Whole electrons as constraints: HNOH⁺ as the N–O bond stretches, (4e, 4o)

The model geometry is planar Cs, with these bond lengths in Å: N–O 1.21; N–H1 1.05; O–H2 1.00. Angles: H1–N–O 106°, H2–O–N 111°. Dihedral: H1–N–O–H2 180°. From there N–O is set to r = 1.21, 2.4, 3 and 3.9 Å, the pieces moving rigidly. At each point H is the Coulomb Hamiltonian of 4 electrons in the 4 active orbitals of a ¹A′ CASSCF/def2-SVP solution, with 6 inner orbitals (6 a′) kept full. This finite model is defined by its integrals in double precision, and its lower bounds say nothing about the continuum.

The active orbitals are rotated to diagonalize their Löwdin population on one side of the bond, A (N and H1), assigned to A if that exceeds ½, and made natural within each side. At 3.9 Å, A has orbitals 1 and 2 of these (Cs labels):
1 (a″): N 2pπ
2 (a′): N 2p
3 (a′): O 2p
4 (a″): O 2pπ

E(r) is H's lowest singlet eigenvalue, in millihartree (mEh) from −130.026 hartree, and the stretching energy is E(3.9 Å) − E(1.21 Å). Do the density-matrix lower bounds share out fractions of an electron, and what does it buy to forbid that?

Energy bounds are rounded outwards (lower ones down, upper ones up). The gaps and percentages that follow come from the printed numbers.

⟨H⟩ is linear in the one- and two-electron density matrices (the moments), so its minimum under conditions that every state obeys is a lower bound, here certified in interval arithmetic. The minimizing moments are called the optimum. With annihilators a, occupations n = a†a and their total N, ⟨B†B⟩ ≥ 0 for any linear combination B of monomials aa (D), a†a† (Q) or a†a (G). For aaa (T1) or a†aa (T2), the three-electron terms cancel in ⟨B†B + BB†⟩ ≥ 0. The moments are spin-invariant, and obey the sum rules ⟨X(N − 4)⟩ = ⟨XS_z⟩ = 0 for X = 1 or a†a.

A count K, meaning a sum of occupations with integer coefficients, has integer eigenvalues, so ⟨(K − j)(K − j − 1)⟩ ≥ 0 for every whole j. This cut is linear in the moments. It says that if ⟨K⟩ has the fractional part f, then K's variance is at least f(1 − f), where G only asks for 0.

Full CI gives a numerically exact trial state Ψ, and a stretching energy of 211.045 mEh. Each lower bound below is followed by its gap to the trial energy, as a share of that. N_A counts the active electrons on A, and is listed by its mean and variance (rounded and uncertified). A ! marks a variance that no state could have.
r | E ≤ | N_A in Ψ | E ≥ by DQG | its N_A | E ≥ by DQG+T1+T2 | its N_A
1.21 Å | 0.240 | 1.620, 0.578 | −2.09 (1.1%) | 1.623, 0.563 | 0.121 (0.056%) | 1.621, 0.577
2.4 Å | 186.59 | 1.854, 0.131 | 160.2 (13%) | 1.711, 0.071 ! | 167.74 (8.9%) | 1.722, 0.067 !
3 Å | 204.230 | 1.984, 0.017 | 172.0 (15%) | 1.740, 0.009 ! | 173.1 (15%) | 1.741, 0.007 !
3.9 Å | 211.285 | 2.000, 0.001 | 170.9 (19%) | 1.724, 0.000 ! | 170.9 (19%) | 1.724, 0.000 !
So at 3.9 Å, DQG and DQG+T1+T2 share the charge between the sides as no state or mixture of states could.

At 3.9 Å, Ψ has the leading weights |1111⟩ 0.999, |1021⟩ 0.00050 (digits are occupations), and the mean occupations 1.00, 1.00, 1.00, 1.00. The DQG optimum has 0.86, 0.86, 1.14, 1.14. A search over coefficients 0 and ±1 now adds, one at a time, cuts that are violated by over 0.001 (n with no arrow counts both spins). Each line describes the optimum under the cuts above it, only the first few are shown, and a sum marked ≈ was taken before rounding.

From DQG, where E ≥ 170.9:
K = N_A = n₁ + n₂ has the mean 0.863 + 0.861 ≈ 1.724 and, from its terms' variances and covariances, the variance 0.119 + 0.119 + 2(−0.119) ≈ 0.000, below 0.724×0.276 = 0.200 (in Ψ, 2.000 and 0.001). Imposing ⟨(K − 1)(K − 2)⟩ ≥ 0 gives E ≥ 211.251, with 99.9% of the gap closed.

From DQG+T1+T2, where E ≥ 170.9:
K = N_A = n₁ + n₂ has the mean 1.724 and the variance 0.000, below 0.724×0.276 = 0.200 (in Ψ, 2.000 and 0.001). Imposing ⟨(K − 1)(K − 2)⟩ ≥ 0 gives E ≥ 211.276, with 99.98% of the gap closed.

At 2.4 Å, the orbitals are 1 [N 2pπ, a″], 2 [N 2p, a′], 3 [O 2p, a′] and 4 [O 2pπ, a″], with the first 2 on A. Ψ has the leading weights |1111⟩ 0.846, |1021⟩ 0.142, |0112⟩ 0.0068, |1201⟩ 0.0030, and the mean occupations 0.99, 0.86, 1.14, 1.01. The DQG optimum has 0.91, 0.80, 1.20, 1.09.

From DQG, where E ≥ 160.2:
K = N_A = n₁ + n₂ has the mean 0.914 + 0.797 ≈ 1.711 and, from its terms' variances and covariances, the variance 0.080 + 0.164 + 2(−0.087) ≈ 0.071, below 0.711×0.289 = 0.205 (in Ψ, 1.854 and 0.131). Imposing ⟨(K − 1)(K − 2)⟩ ≥ 0 gives E ≥ 178.64, with 70% of the gap closed.

From DQG+T1+T2, where E ≥ 167.74:
K = N_A = n₁ + n₂ has the mean 1.722 and the variance 0.067, below 0.722×0.278 = 0.201 (in Ψ, 1.854 and 0.131). Imposing ⟨(K − 1)(K − 2)⟩ ≥ 0 gives E ≥ 183.20, with 82% of the gap closed.

The lower bounds after a few rounds of such cuts, with the share of each gap that the cut for N_A alone closes, and that all of them close (– if the search found none violated by over 0.001, or there was no gap):
r | DQG and cuts | N_A alone | all cuts | DQG+T1+T2 and cuts | N_A alone | all cuts
1.21 Å | −2.09 (1.1%) | – | – | 0.121 (0.056%) | – | –
2.4 Å | 178.64 (3.8%) | 70% (E ≥ 178.64) | 70% | 183.20 (1.6%) | 82% (E ≥ 183.20) | 82%
3 Å | 203.057 (0.56%) | 96% (E ≥ 203.057) | 96% | 203.871 (0.17%) | 99% (E ≥ 203.871) | 99%
3.9 Å | 211.251 (0.016%) | 99.9% (E ≥ 211.251) | 99.9% | 211.276 (0.0043%) | 99.98% (E ≥ 211.276) | 99.98%

At 3.9 Å, DQG with cuts (0.2 s, the whole search included) is tighter than DQG+T1+T2 without (0.1 s). In this orbital space the stretching energy is at least 170.9 − 0.240 = 170.66 mEh by DQG, and at least 211.276 − 0.240 = 211.036 by DQG+T1+T2 and cuts.